Choosing moments to bound the energy of a C₁₂H₆ hydrocarbon with four pentagons in the Hubbard model

The molecule is C₁₂H₆, with the SMILES C1=CC2=C3C4=C(C=CC4=C2)C=C13. Its 12 carbons, numbered in that order, have one π orbital each, and the 15 bonds are 1–2–…–10, 11–12, 1–12, 3–10, 4–12, 5–9 and 6–11. The Hamiltonian is H = −t Σ hᵢⱼ + U Σ nᵢ↑nᵢ↓, where hᵢⱼ = Σσ (c†ᵢσ cⱼσ + h.c.) hops along a bond. Here t = 1 and U = 6, so energies are in units of t.

E₀ is the lowest energy of this finite lattice model with 12 π electrons. Which of 12 families of constraints raise a lower bound on it most?

Bounds are rounded outwards (lower ones down, upper ones up), and in the table of candidates, shares between 1.5% and 2% are rounded down. Unless stated otherwise, gaps and percentages come from the printed numbers.

The Hückel levels are −2.618, −1.861, −1.618, −1, −0.618, −0.382, −0.254, 0.618, 1.618, 2 (twice) and 2.115, so 12 free electrons close a shell below a gap of 0.128, at a total of −16.19. With the interaction, the best determinant found, which breaks spin symmetry with |n↑ − n↓| up to 0.89, gives E₀ ≤ −4.2549, and a Lanczos vector of spin 0 over 853,776 determinants gives E₀ ≤ −5.6243. Their difference, 1.3694, serves as the correlation energy.

A ground state makes the matrix ⟨A†B⟩ positive semidefinite for A, B in any list of operators, and has ⟨A†(Σnᵢ − 12)⟩ = 0, so the least ⟨H⟩ under these conditions is a lower bound. The first list has 1, cᵢσ, nᵢ, nᵢ↑nᵢ↓, cᵢ↑cᵢ↓, the spins Sᵢ and their adjoints. Averaging over spin rotations and the four permutations of the atoms that preserve H leaves 147 unknown moments, and the bound is −16.1105. No state has the optimal moments found. They make atom 3 empty, single and double with probabilities p₀ = 0.000, p₁ = 1.000 and p₂ = 0.000, for which Cauchy–Schwarz limits √(⟨h₂₃⟩² + ⟨h₃₄⟩² + ⟨h₃,₁₀⟩²) to √(8p₁)(√p₀ + √p₂) = 0.00, yet they have √(1.269² + 0.670² + 1.156²) = 1.84.

At atom 3 the equations of motion are
  [c₃↑, H] = −c₂↑ − c₄↑ − c₁₀↑ + 6n₃↓c₃↑,
  [n₃↓c₃↑, H] = 6n₃↓c₃↑ − (n₃↓c₂↑ − S⁻₃c₂↓ + c†₂↓c₃↑c₃↓) − (n₃↓c₄↑ − S⁻₃c₄↓ + c†₄↓c₃↑c₃↓) − (n₃↓c₁₀↑ − S⁻₃c₁₀↓ + c†₁₀↓c₃↑c₃↓).
They suggest some of these 12 candidates, each taken together with adjoints, spin-rotated images and i ↔ j:
- Hubbard operators: nᵢ↓cᵢ↑ on the 12 atoms
- hops: Σσ c†ᵢσ cⱼσ on the 15 bonds
- singlet pairs: cᵢ↑cⱼ↓ − cᵢ↓cⱼ↑ on the 15 bonds
- spin-dressed electrons: Sᶻᵢcⱼ↑ + S⁻ᵢcⱼ↓ on the 15 bonds
- charge-dressed electrons: nᵢcⱼ↑ on the 15 bonds
- pair-dressed holes: c†ⱼ↓cᵢ↑cᵢ↓ on the 15 bonds
- spin-dressed Hubbard operators: Sᶻᵢ(nⱼ↓ − ½)cⱼ↑ + S⁻ᵢ(nⱼ↑ − ½)cⱼ↓ on the 15 bonds
- distant spin dressings: Sᶻᵢcₖ↑ + S⁻ᵢcₖ↓ on the 24 pairs i, k two bonds apart
- distant pair dressings: c†ₖ↓cᵢ↑cᵢ↓ on the 24 pairs i, k two bonds apart
- two-site density matrices: ρ ⪰ 0 on the 15 bonds
- three-site density matrices: ρ ⪰ 0 on the 24 connected triples
- stationarity conditions: ⟨[H, A†B]⟩ = 0, true of any eigenstate, for A and B of the form cᵢ↑ or nᵢ↓cᵢ↑

Each round tries every candidate left. The table gives the share of the remaining gap that it closes, and the best is kept. A row ends when its family is kept. We stop after five rounds. Figures for sets whose bounds aren't printed use unrounded values.

candidate | round 1 | round 2 | round 3 | round 4 | round 5
Hubbard operators | 82%
hops | 50% | 0% | <0.1% | <0.1% | 0.2%
singlet pairs | 55% | 0% | 0% | 0% | 0%
spin-dressed electrons | 0% | 56%
charge-dressed electrons | 63% | 15% | 1.7% | 1% | 1%
pair-dressed holes | 47% | 4% | 1% | 1% | 1%
spin-dressed Hubbard operators | 0% | 32% | 9% | 22%
distant spin dressings | 0% | 25% | 39%
distant pair dressings | 1% | 1% | 1% | 1.5% | 1.9%
two-site density matrices | 36% | 0% | <0.1% | 0% | 3%
three-site density matrices | 68% | 14% | 12% | 0.2% | 8%
stationarity conditions | 0% | <0.1% | 0.2% | 0.3% | 0.2%

round | added | moments | largest block | seconds for the kept set | E₀ ≥ | gap/correlation energy
1 | Hubbard operators | 202 | 8 | 0.2 | −7.5232 | 139%
2 | spin-dressed electrons | 462 | 16 | 0.5 | −6.4691 | 62%
3 | distant spin dressings | 1232 | 28 | 4.1 | −6.1435 | 38%
4 | spin-dressed Hubbard operators | 1915 | 36 | 11 | −6.0289 | 30%
5 | three-site density matrices | 2177 | 36 | 16 | −5.9983 | 27%

The spin-dressed electrons work together with the Hubbard operators: they raise the bound by under 0.001 in round 1, but by 1.0541 in round 2. Once the Hubbard operators are in, the gain from three-site density matrices falls from 7.154 to 0.261. Leaving one family out of the final set multiplies its gap by 3.1 (Hubbard operators), 1.69 (spin-dressed electrons), 1.62 (distant spin dressings), 1.39 (spin-dressed Hubbard operators) and 1.08 (three-site density matrices).

Here are some uncertified moments of the optima found, beside the symmetry-averaged trial state's. Spin correlations are left out where the energy needn't fix them yet.

moment | round 1 | round 2 | round 5 | trial state
⟨n₁⟩ | 1.000 | 0.999 | 1.002 | 1.000
⟨n₃⟩ | 1.000 | 1.000 | 0.999 | 0.998
⟨n₄⟩ | 1.001 | 1.001 | 0.999 | 0.999
⟨n₁₀⟩ | 1.000 | 0.999 | 1.001 | 1.005
⟨n₁↑n₁↓⟩ | 0.057 | 0.058 | 0.061 | 0.058
⟨n₃↑n₃↓⟩ | 0.075 | 0.075 | 0.075 | 0.070
⟨n₄↑n₄↓⟩ | 0.070 | 0.075 | 0.074 | 0.069
⟨n₁₀↑n₁₀↓⟩ | 0.053 | 0.057 | 0.060 | 0.061
⟨h₁₂⟩ | 0.909 | 0.859 | 0.861 | 0.776
⟨h₁,₁₂⟩ | 0.812 | 0.761 | 0.710 | 0.750
⟨h₃₄⟩ | 0.751 | 0.638 | 0.597 | 0.435
⟨h₃,₁₀⟩ | 0.826 | 0.780 | 0.772 | 0.749
⟨h₄₅⟩ | 0.773 | 0.833 | 0.823 | 0.980
⟨S₁·S₂⟩ | – | −0.465 | −0.451 | −0.381
⟨S₁·S₁₂⟩ | – | −0.383 | −0.313 | −0.351
⟨S₃·S₄⟩ | – | −0.240 | −0.210 | −0.098
⟨S₃·S₁₀⟩ | – | −0.399 | −0.367 | −0.348
⟨S₄·S₅⟩ | – | −0.431 | −0.403 | −0.524

With the multipliers checked in interval arithmetic, the families kept give −5.9983 ≤ E₀ ≤ −5.6243. For other values of U, here is the bracket with the first list and Hubbard operators, and the share of it that one more family closes.

U | 1 | 2 | 4 | 8 | 16
E₀ ≤ | −13.390 | −11.025 | −7.639 | −4.386 | −2.282
E₀ ≥ | −13.852 | −12.052 | −9.371 | −6.213 | −3.536
hops | 0% | 0% | 0% | 0% | 0%
singlet pairs | 0% | 0% | 0% | 0% | 0%
spin-dressed electrons | 53% | 52% | 53% | 58% | 65%
charge-dressed electrons | 10% | 11% | 13% | 16% | 15%
pair-dressed holes | 4% | 4% | 4% | 4% | 2%
spin-dressed Hubbard operators | 7% | 11% | 20% | 42% | 61%
distant spin dressings | 40% | 34% | 29% | 21% | 11%
distant pair dressings | 8% | 4% | 2% | 0.5% | 0.1%
two-site density matrices | 0% | 0% | 0% | 0% | 0%
three-site density matrices | 4% | 7% | 10% | 17% | 23%
stationarity conditions | 0% | 0% | 0% | 0% | 0%